Is there a gap in a qutrit chain with the move 12 ↔ 20?

Each site of an infinite chain has the states |0⟩, |1⟩, |2⟩, and H = Σhᵢ, where hᵢ acts on 2 consecutive sites as P₁ + P₂, with orthogonal projectors on
P₁: 2|12⟩ − |20⟩
P₂: |01⟩
Bound Δ, the infimum of the positive spectrum over all finite defects and domain walls between zero-energy states.

All bounds are rounded outwards (lower ones down, upper ones up). The percentage width comes from the printed bounds.

The moves conserve the count N(2). Up to period 3, the repeating patterns on which no term acts are 0, 1, 2 and 021.

Upper bounds. H maps a finite defect in such patterns only to other shapes and positions of it, and any positive level among these is at least Δ (z is the Bloch phase per step, tried at ±1). A search of hundreds of defects for low levels gave these examples:
- …111 2 000… only hops, in steps of 1. On it 5H = 5 − 2z − 2z⁻¹. At z = 1 this is 1/5.
- …000 1 222… and …000 20 222… form a closed class, which stays in place. On it 5H = [[9,−2], [−2,1]]. Here the lowest level is (5 − 2√5)/5 ≤ 0.1056.
- …222 01 222…, …222 121 222…, …222 020 222… and …222 1220 222… form a closed class, which stays in place. On it 5H = [[10,−2,−2,0], [−2,8,0,−2], [−2,0,2,−2], [0,−2,−2,5]]. Here the lowest level is at most 0.0874865, a root of 25x³ − 100x² + 100x − 8.

On 3 sites, h₁+h₂ splits the strings on which it acts into connected classes:
001 (and 3 more with this spectrum): 1
012 020: [[9,−2], [−2,1]]/5, characteristic polynomial 5x² − 10x + 1, eigenvalues (5 − 2√5)/5, (5 + 2√5)/5
112 120 200: [[4,−2,0], [−2,5,−2], [0,−2,1]]/5, eigenvalues 0, 3/5, 7/5
121 201: [[4,−2], [−2,6]]/5, characteristic polynomial 5x² − 10x + 4, eigenvalues (5 − √5)/5, (5 + √5)/5
122 202 (and 1 more with this spectrum): [[4,−2], [−2,1]]/5, eigenvalues 0, 1

A short certificate, checked exactly, is M = 0.209{h₁,h₂} + 0.478{h₂,h₃} + 0.313{h₃,h₄} + 0.5{h₁,h₃} + 0.5{h₂,h₄} + {h₁,h₄} + ΣᵢΣ_P aᵢ(P) Pᵢ ≥ 0, where h = ΣP:
projector | a₁, a₂, a₃, a₄ | 1 − Σa
P₁ | 0.05, 0.24, 0.426, 0.257 | 0.027
P₂ | 0.146, 0.43, 0.35, 0.047 | 0.027
The anticommutators have total weight 1 at each distance up to 3, as in H², and farther terms commute and have products ≥ 0. So the translates of M add up to at most H² − 0.027H, and Δ ≥ 0.027.

Lower bounds. Let εₘ be the least nonzero level of m consecutive terms with open ends. Terms more than 1 apart commute, so their products are ≥ 0, and ‖h‖ ≤ 1. Squaring the block and adding its translates, as Knabe did, then gives Δ ≥ (mεₘ − 1)/(m − 1), which no length below makes positive. Gosset and Mozgunov's weights j(m + 1 − j) on the terms give (ε₇ − 1/12) at m = 7. More flexibly, a semidefinite program makes Σᵢⱼhᵢhⱼ/(m − |i − j|) − γΣhᵢ/m + Y⊗1 − 1⊗Y ≥ 0 on the block, where Y acts on the excited states of m − 1 terms, within each class of strings that they connect. Over all translates Y cancels and only distant products are missing, so H² ≥ γH and Δ ≥ γ.
m | largest matrix | εₘ ≥ | in the class of | Gosset–Mozgunov | unknowns in Y | γ | seconds
2 | 3 | 0.1055 | 012 | none | 2 | fails (≈ −0.34) | 0.02
3 | 4 | 0.0874 | 1212 | none | 15 | none | 0.04
4 | 6 | 0.0874 | 12122 | none | 73 | 0.0712 | 0.5
5 | 9 | 0.0874 | 021212 | none | 303 | 0.0874864 | 1
6 | 12 | 0.0874 | 0021212 | none | – | not run | 0.2
7 | 18 | 0.0874 | 00021212 | 0.00406 | – | not run | 0.7

What mattered at m = 5. Each version of that inequality is limited by a worst block state (uncertified), whose products at distance 0, 1, … add up to about the best γ, in units of its energy. With Y = 0 it has 2, 22, 29, 30, 17% of its energy on successive terms (averaged over degenerate states), whereas Y forces equal shares.
version | % of its energy in the leading parts of h | products by distance | γ
Y = 0 | P₂: 52, P₁: 48 | 1.000, −1.180, 0.056, ≈0, ≈0 | none
no products beyond distance 1 | P₁: 57, P₂: 43 | 1.000, −1.045 | none
full | P₂: 53, P₁: 47 | 1.0000, −0.9585, 0.0459, ≈0, ≈0 | 0.0874864

So 0.0874864 ≤ Δ ≤ 0.0874865, a width of under 0.001% of the upper bound.